Ising model on the triangular lattice, with J₁, J₃, J₄, J₅ and h

The infinite triangular lattice consists of the integer points (x, y), with metric R² = x² + xy + y². Each site has a spin σ = ±1, and H = Σ J σᵢσⱼ − Σ h σᵢ, counting each pair once, with couplings labelled by symmetry class.

class | R² | example | pairs per site
1 | 1 | (0,0) to (1,0) | 3
3 | 4 | (0,0) to (2,0) | 3
4 | 7 | (0,0) to (2,1) | 6
5 | 9 | (0,0) to (3,0) | 3

Bound the ground-state energy per site, E₀, for (J₁, J₃, J₄, J₅, h) = (3, 1, −3, 2, 3), (12, 2, 3, 3, 98), (3, 1, −1, 1, 21), (−3, 1, 1, 1, 1) and (10, 2, 1, 3, 20).

With spatial averages M = ⟨σ⟩ and C = ⟨σᵢσⱼ⟩, the energy per site is E = 3J₁C₁ + 3J₃C₃ + 6J₄C₄ + 3J₅C₅ − hM. An inequality that holds in every state of a small cluster can be averaged over all the cluster's symmetry images. That makes it a linear constraint on these moments in any configuration, periodic or not. Below, a, b, c, … are the values on a cluster's sites, in order, and brackets give the classes of their pairs. Each step adds a constraint that the last optimum violates, and minimizes E again. The steps were picked from a wider search, with the final certificate known.

For (3, 1, −3, 2, 3), E = −3M + 9C₁ + 3C₃ − 18C₄ + 6C₅. Term by term, E ≥ −39 at the moments (M, C₁, C₃, C₄, C₅) = (1, −1, −1, 1, −1).
On the pair a (0,0), b (3,0) [in class 5], L₁ = ⟨(1−a)(1−b)⟩ = 1 − 2M + C₅ ≥ 0. It was −2 at the last optimum; now linear programming gives E ≥ −36 at (0, −1, −1, 1, −1).
On the triangle a (0,0), b (2,1), c (1,2) [bc in class 1; ab, ac in 4], ⟨(b+c−a)²⟩ = 3 + 2C₁ − 4C₄ ≥ 1, as the sum is odd, so L₂ = 1 + C₁ − 2C₄ ≥ 0. It was −2; now E ≥ −18 at (0, −1, −1, 0, −1).
On (0,0), (3,0), (0,3) [all pairs in class 5], (a+b+c)² ≥ 1 gives L₃ = 1 + 3C₅ ≥ 0. It was −2; now E ≥ −15 at (1/3, −1, −1, 0, −1/3).
On (0,0), (1,0) [in class 1], L₄ = ⟨(1−a)(1−b)⟩ = 1 − 2M + C₁ ≥ 0. It was −2/3, but (1/3, −1/3, −1, 1/3, −1/3) still reaches −15.
On (0,0), (2,0), (0,2) [all pairs in class 3], (a+b+c)² ≥ 1 gives L₅ = 1 + 3C₃ ≥ 0. It was −2; now E ≥ −13 at (1/3, −1/3, −1/3, 1/3, −1/3).
On the straight row a (−1,0), b (0,0), c (1,0), d (2,0) [ab, bc, cd in 1; ac, bd in 3; ad in 5], ⟨(a+b+c+d−1)²⟩ = 5 − 8M + 6C₁ + 4C₃ + 2C₅ ≥ 1, so L₆ = 2 − 4M + 3C₁ + 2C₃ + C₅ ≥ 0. It was −4/3, but (1/3, 1/9, −1/3, 5/9, −1/3) still reaches −13.
On a (1,−1), b (−1,0), c (0,0), d (2,0), e (0,2) [ac, bc in 1; ab, ad in a further class 2, with R² = 3; cd, ce, de in 3; ae, be in 4; bd in 5], ⟨(c+d+2e−a−b−1)²⟩ = 9 − 4M − 4C₁ + 10C₃ − 8C₄ − 2C₅ ≥ 1, so L₇ = 4 − 2M − 2C₁ + 5C₃ − 4C₄ − C₅ ≥ 0. It was −4/9; now E ≥ −295/23 at (1/3, 5/69, −19/69, 37/69, −1/3).
On a (1,−1), b (0,0), c (2,0), d (−1,1), e (2,1), f (0,2), g (1,2), add these lines, whose means follow the arrows:
  −(ce + fg) → −2C₁
  bc + bf + cf − ad → 2C₃
  −(ae + af + be + bg + cd + dg) → −6C₄
  ag + de → 2C₅
Over 2⁷ states the least sum is −4, so L₈ = 2 − C₁ + C₃ − 3C₄ + C₅ ≥ 0. It was −20/69; now E ≥ −63/5 at (1/5, −1/15, −1/3, 7/15, −1/3).
The certificate is E + 63/5 = (153/20)L₂ + (29/20)L₃ + (1/5)L₅ + (3/4)L₆ + (9/10)L₈, in which no term is negative. From above, a search of periodic cells suggests σ = −1 only where x − y ≡ 0, 1 mod 5 (5-site cell). Per cell 8 of 15, 10 of 15, 8 of 30 and 10 of 15 pairs are antiparallel, which matches the optimum, so E₀ = −63/5.
Relative to the ordering energy (a uniformly random configuration’s energy minus this one’s), 63/5, the gap went 210%, 186%, 43%, 19%, 19%, 3.2%, 3.2%, 1.8%, 0, and dropping one constraint reopens it to 118% (L₂), 23% (L₃), 1.4% (L₅), 3.2% (L₆) or 1.8% (L₈). The simpler choice of σ = −1 only where x − y ≡ 0, 1 mod 4 (4-site cell) has moments (0, −1/3, −1/3, 1/3, −1/3), so the certificate's nonzero term is L₈ = 2/3, and it lies (9/10)·(2/3) = 3/5 above the lower bound.

For (12, 2, 3, 3, 98), E = −98M + 36C₁ + 6C₃ + 18C₄ + 9C₅. With L₁ to L₈, E ≥ −73 at (1, 1, −1/3, −1, 1).
On (0,0), (2,1) [in class 4], L₉ = ⟨(1−a)(1−b)⟩ = 1 − 2M + C₄ ≥ 0. It was −2; now E ≥ −53 at (0, −1, 2/3, −1, −1/3).
On a (0,−1), b (−1,0), c (2,0), d (1,1), e (0,2) [ab, cd, de in 1; ce in 3; ac, ad, bd, be in 4; ae, bc in 5], ⟨(a+b+c+d+e−2)²⟩ = 9 − 20M + 6C₁ + 2C₃ + 8C₄ + 4C₅ ≥ 1, so L₁₀ = 4 − 10M + 3C₁ + C₃ + 4C₄ + 2C₅ ≥ 0. It was −3; now E ≥ −321/7 at (9/14, 2/7, −1/7, 2/7, 2/7).
On a (0,−2), b (−2,0), c (0,0), d (1,0), e (0,1) [cd, ce, de in 1; ab, ac, bc in 3; ad, be in 4; ae, bd in 5], ⟨(a+b+c+d+e−2)²⟩ = 9 − 20M + 6C₁ + 6C₃ + 4C₄ + 4C₅ ≥ 1, so L₁₁ = 4 − 10M + 3C₁ + 3C₃ + 2C₄ + 2C₅ ≥ 0. It was −6/7; now E ≥ −45 at (3/5, 1/5, 1/5, 1/5, 1/5).
On a (1,0), b (2,0), c (3,0), d (0,1), e (3,1), f (0,2), g (3,2), k (0,3), l (1,3), add:
  −3(a + b + e + f + g + l) − 4d − 5(c + k) → −32M
  ab + ad + bc + ce + df + eg + fk + kl → 8C₁
  ac + cg + dk → 3C₃
  ak + bg + bk + bl + cd + cf + cl + dl + ef + ek + gk → 11C₄
  2ck + al + de + fg → 5C₅
Over 2⁹ states the least sum is −13, so L₁₂ = 13 − 32M + 8C₁ + 3C₃ + 11C₄ + 5C₅ ≥ 0. It was −4/5; now E ≥ −659/15 at (7/15, −1/15, 1/5, 1/5, −1/15).
On a (3,−1), b (0,0), c (1,0), d (2,0), e (3,0), f (0,1), g (0,2), k (0,3), add:
  −2(a + d) − 3(c + f + g + k) − 4(b + e) → −24M
  ad + ae + bc + bf + cd + cf + de + fg + gk → 9C₁
  bd + bg + ce + fk → 4C₃
  ab + ck + ef + eg → 4C₄
  2be + ag + bk + ek → 5C₅
Over 2⁸ states the least sum is −10, so L₁₃ = 10 − 24M + 9C₁ + 4C₃ + 4C₄ + 5C₅ ≥ 0. It was −8/15; now E ≥ −307/7 at (3/7, −1/7, 1/21, 1/21, 5/21).
The certificate is E + 307/7 = (151/7)L₄ + (2/7)L₁₀ + (2/7)L₁₁ + (10/7)L₁₂ + (1/7)L₁₃. Take σ = −1 only where x − y ≡ 0, 3 mod 7 (7-site cell). Per cell 12 of 21, 10 of 21, 20 of 42 and 8 of 21 pairs are antiparallel, which matches the optimum, so E₀ = −307/7.
Relative to the ordering energy, 307/7, the gap went 66%, 21%, 4.6%, 2.6%, 0.17%, 0, and dropping one constraint reopens it to 38% (L₄), 0.072% (L₁₀), 0.24% (L₁₁), 2.6% (L₁₂) or 0.17% (L₁₃). The simpler choice of σ = −1 only where x − y ≡ 0 mod 3 (3-site √3×√3 cell) has moments (1/3, −1/3, −1/3, −1/3, 1), so the certificate's nonzero term is L₁₃ = 4/3, and it lies (1/7)·(4/3) = 4/21 above the lower bound.

For (3, 1, −1, 1, 21), E = −21M + 9C₁ + 3C₃ − 6C₄ + 3C₅. With L₁ to L₁₃, E ≥ −318/23 at (13/23, 3/23, −1/23, 13/23, 3/23).
On (0,0), (2,0) [in class 3], L₁₄ = ⟨(1−a)(1−b)⟩ = 1 − 2M + C₃ ≥ 0. It was −4/23; now E ≥ −27/2 at (1/2, 0, 0, 1/2, 0).
On a (0,0), b (1,0), c (2,0), d (0,1), e (1,1), f (2,1), g (0,2), k (1,2), l (2,2), add:
  3(a + l) − 4(c + g) − 7(b + d + f + k) − 10e → −40M
  4(bd + be + de + ef + ek + fk) + bc + ce + cf + dg + eg + gk → 30C₁
  bk + cg + df → 3C₃
  −3(af + ak + bl + dl) → −12C₄
  bf + bg + cd + ck + dk + fg − 3(ae + el) → 0, in class 2
Over 2⁹ states the least sum is −23, so L₁₅ = 23 − 40M + 30C₁ + 3C₃ − 12C₄ ≥ 0. It was −3; now E ≥ −90/7 at (5/7, 3/7, 3/7, 5/7, 3/7).
The certificate is E + 90/7 = 3L₁ + (12/7)L₂ + (6/7)L₄ + (33/14)L₁₄ + (3/14)L₁₅. Take σ = −1 only where 2x − y ≡ 0 mod 7 (7-site √7×√7 cell). Per cell 6 of 21, 6 of 21, 6 of 42 and 6 of 21 pairs are antiparallel, which matches the optimum, so E₀ = −90/7.
Relative to the ordering energy, 90/7, the gap went 7.5%, 5.0%, 0, and dropping one constraint reopens it to 10% (L₁), 2.0% (L₂), 0.86% (L₄), 1.9% (L₁₄) or 5.0% (L₁₅). As C₄ = 5/7 − (13/14)L₂ − (17/14)L₄ − (3/14)L₁₄ + (1/14)L₁₅, any configuration within ε of E₀ has 5/7 − (17/12)ε ≤ C₄ ≤ 5/7 + (1/3)ε.

For (−3, 1, 1, 1, 1), E = −M − 9C₁ + 3C₃ + 6C₄ + 3C₅. With L₁ to L₁₅, E ≥ −17 at (0, 1, −1/3, −1, −1/3).
On (0,0), (1,0), (2,0) [ab, bc in 1; ac in 3], (a−b+c)² ≥ 1 gives L₁₆ = 1 − 2C₁ + C₃ ≥ 0. It was −4/3; now E ≥ −13 at (0, 1, 1, −1, −1/3).
On (3,0), (0,1), (1,3) [all pairs in class 4], (a+b+c)² ≥ 1 gives L₁₇ = 1 + 3C₄ ≥ 0. It was −2; now E ≥ −28/3 at (1/3, 1, 1, −1/3, −1/3).
On (0,0), (0,1), (2,1) [ab in 1; bc in 3; ac in 4], (a−b+c)² ≥ 1 gives L₁₈ = 1 − C₁ − C₃ + C₄ ≥ 0. It was −4/3; now E ≥ −8 at (1/3, 5/9, 1/9, −1/3, −1/3).
On a (1,−1), b (1,0), c (3,0), d (0,1), e (0,2) [ab, bd, de in 1; ad, be in 2; bc in 3; ac, ae, cd, ce in 4], ⟨(2a−2b+2c+d+e−1)²⟩ = 15 − 8M − 10C₁ − 8C₃ + 20C₄ ≥ 1, so L₁₉ = 7 − 4M − 5C₁ − 4C₃ + 10C₄ ≥ 0. It was −8/9; now E ≥ −304/39 at (1/3, 19/39, −1/39, −1/3, −1/3).
On a (1,−1), b (0,0), c (3,0), d (0,2) [ab in 1; bd in 3; ac, ad, cd in 4; bc in 5], ⟨(a+b+c+d−1)²⟩ = 5 − 8M + 2C₁ + 2C₃ + 6C₄ + 2C₅ ≥ 1, so L₂₀ = 2 − 4M + C₁ + C₃ + 3C₄ + C₅ ≥ 0. It was −8/39; now E ≥ −187/24 at (7/24, 1/2, 0, −1/3, −1/3).
On a (0,−1), b (1,−1), c (0,0), d (1,0), e (2,0), f (0,1), g (1,1), k (2,1), l (−1,2), add:
  2(d + f) − 2(a + b + e + k) − 4l → −8M
  −(ab + ac + cf + ek + fg + gk) − 2(bd + de + fl) → −12C₁
  −(af + bg + ce + fk) − 2dl → −6C₃
  2(ae + al + bk + bl + el + kl) + ag + ck → 14C₄
Over 2⁹ states the least sum is −12, so L₂₁ = 6 − 4M − 6C₁ − 3C₃ + 7C₄ ≥ 0. It was −1/2; now E ≥ −23/3 at (4/15, 7/15, −1/15, −1/3, −1/3).
The certificate is E + 23/3 = L₃ + (15/4)L₁₆ + (17/12)L₁₇ + (1/4)L₂₁. Take σ = −1 only where y ≡ 0, 1, 2 mod 6 (6-site cell). Per cell 4 of 18, 8 of 18, 24 of 36 and 12 of 18 pairs are antiparallel, and the moments are (0, 5/9, 1/9, −1/3, −1/3), so E₀ = −23/3.
Relative to the ordering energy, 23/3, the gap went 122%, 70%, 22%, 4.3%, 1.7%, 1.6%, 0, and dropping one constraint reopens it to 26% (L₃), 65% (L₁₆), 33% (L₁₇) or 1.6% (L₂₁). The simpler choice of σ = −1 only where y ≡ 0, 1 mod 5 (5-site cell) has moments (1/5, 7/15, −1/15, −1/3, −1/15), so the certificate's nonzero terms are L₃ = 4/5 and L₂₁ = 4/15, and it lies 4/5 + (1/4)·(4/15) = 13/15 above the lower bound.

For (10, 2, 1, 3, 20), E = −20M + 30C₁ + 6C₃ + 6C₄ + 9C₅. With L₁ to L₂₁, E ≥ −92/3 at (−1/24, −1, 7/12, −1/3, −1/3).
On (0,0), (1,0), (0,1) [all pairs in class 1], (a+b+c)² ≥ 1 gives L₂₂ = 1 + 3C₁ ≥ 0. It was −2; now E ≥ −35/2 at (1/8, −1/3, −1/12, −1/4, −1/3).
On a (0,0), b (1,0), c (3,0), d (0,1) [ab, ad, bd in 1; bc in 3; cd in 4; ac in 5], ⟨(a+b+c+d−1)²⟩ = 5 − 8M + 6C₁ + 2C₃ + 2C₄ + 2C₅ ≥ 1, so L₂₃ = 2 − 4M + 3C₁ + C₃ + C₄ + C₅ ≥ 0. It was −1/6; now E ≥ −17 at (0, −1/3, −1/3, −1/3, −1/3).
On a (2,−1), b (0,0), c (1,0), d (2,0), e (3,0), f (0,1), g (2,1), k (−1,2), l (0,2), m (1,2), o (2,2), p (0,3), add:
  −6(a + b + c + d + e + f + g + k + l + m + o + p) → −72M
  6(cd + cf + dg + fl + gm + lm) + 4(ac + ad + bc + bf + de + eg + fk + go + kl + lp + mo + mp) → 84C₁
  3(af + ag + bd + bl + ce + ck + do + em + fp + gp + km + lo) − 4(cm + dl + fg) → 24C₃
  2(al + am + bg + bm + co + cp + dk + dp + ef + el + fo + gk) → 24C₄
  6(ak + ao + be + bp + ep + ko) → 36C₅
Over 2¹² states the least sum is −48, so L₂₄ = 4 − 6M + 7C₁ + 2C₃ + 2C₄ + 3C₅ ≥ 0. It was −2/3; now E ≥ −47/3 at (1/3, −1/3, 5/9, 1/9, −1/3).
On the rhombus a (0,0), b (1,0), c (0,1), d (1,1) [ab, ac, bc, bd, cd in 1; ad in 2], ⟨(a+b+c+d−1)²⟩ = 5 − 8M + 10C₁ + 2C₂ ≥ 1, so 2 − 4M + 5C₁ + C₂ ≥ 0. On the centred triangle a (0,0), b (3,0), c (1,1), d (0,3) [ac, bc, cd in 2; ab, ad, bd in 5], ⟨(a+b−c+d−1)²⟩ = 5 − 4M + 6C₅ − 6C₂ ≥ 1, so 2 − 2M + 3C₅ − 3C₂ ≥ 0. Adding these two with weights 3 and 1 cancels C₂ and leaves L₂₅ = 8 − 14M + 15C₁ + 3C₅ ≥ 0. It was −8/3; now E ≥ −77/5 at (1/5, −1/3, −1/15, −1/15, −1/15).
The certificate is E + 77/5 = (13/5)L₂₂ + (3/5)L₂₃ + (27/10)L₂₄ + (1/10)L₂₅. Take σ = −1 only where x − y ≡ 0, 2 mod 5 (5-site cell). Per cell 10 of 15, 8 of 15, 16 of 30 and 8 of 15 pairs are antiparallel, which matches the optimum, so E₀ = −77/5.
Relative to the ordering energy, 77/5, the gap went 99%, 14%, 10%, 1.7%, 0, and dropping one constraint reopens it to 32% (L₂₂), 0.44% (L₂₃), 10% (L₂₄) or 1.7% (L₂₅). The simpler choice of σ = −1 only where x − y ≡ 0, 1 mod 4 (4-site cell) has moments (0, −1/3, −1/3, 1/3, −1/3), so the certificate's nonzero terms are L₂₃ = 2/3, L₂₄ = 2/3 and L₂₅ = 2, and it lies (3/5)·(2/3) + (27/10)·(2/3) + (1/10)·2 = 12/5 above the lower bound.

The searches whose results were kept took 3 s.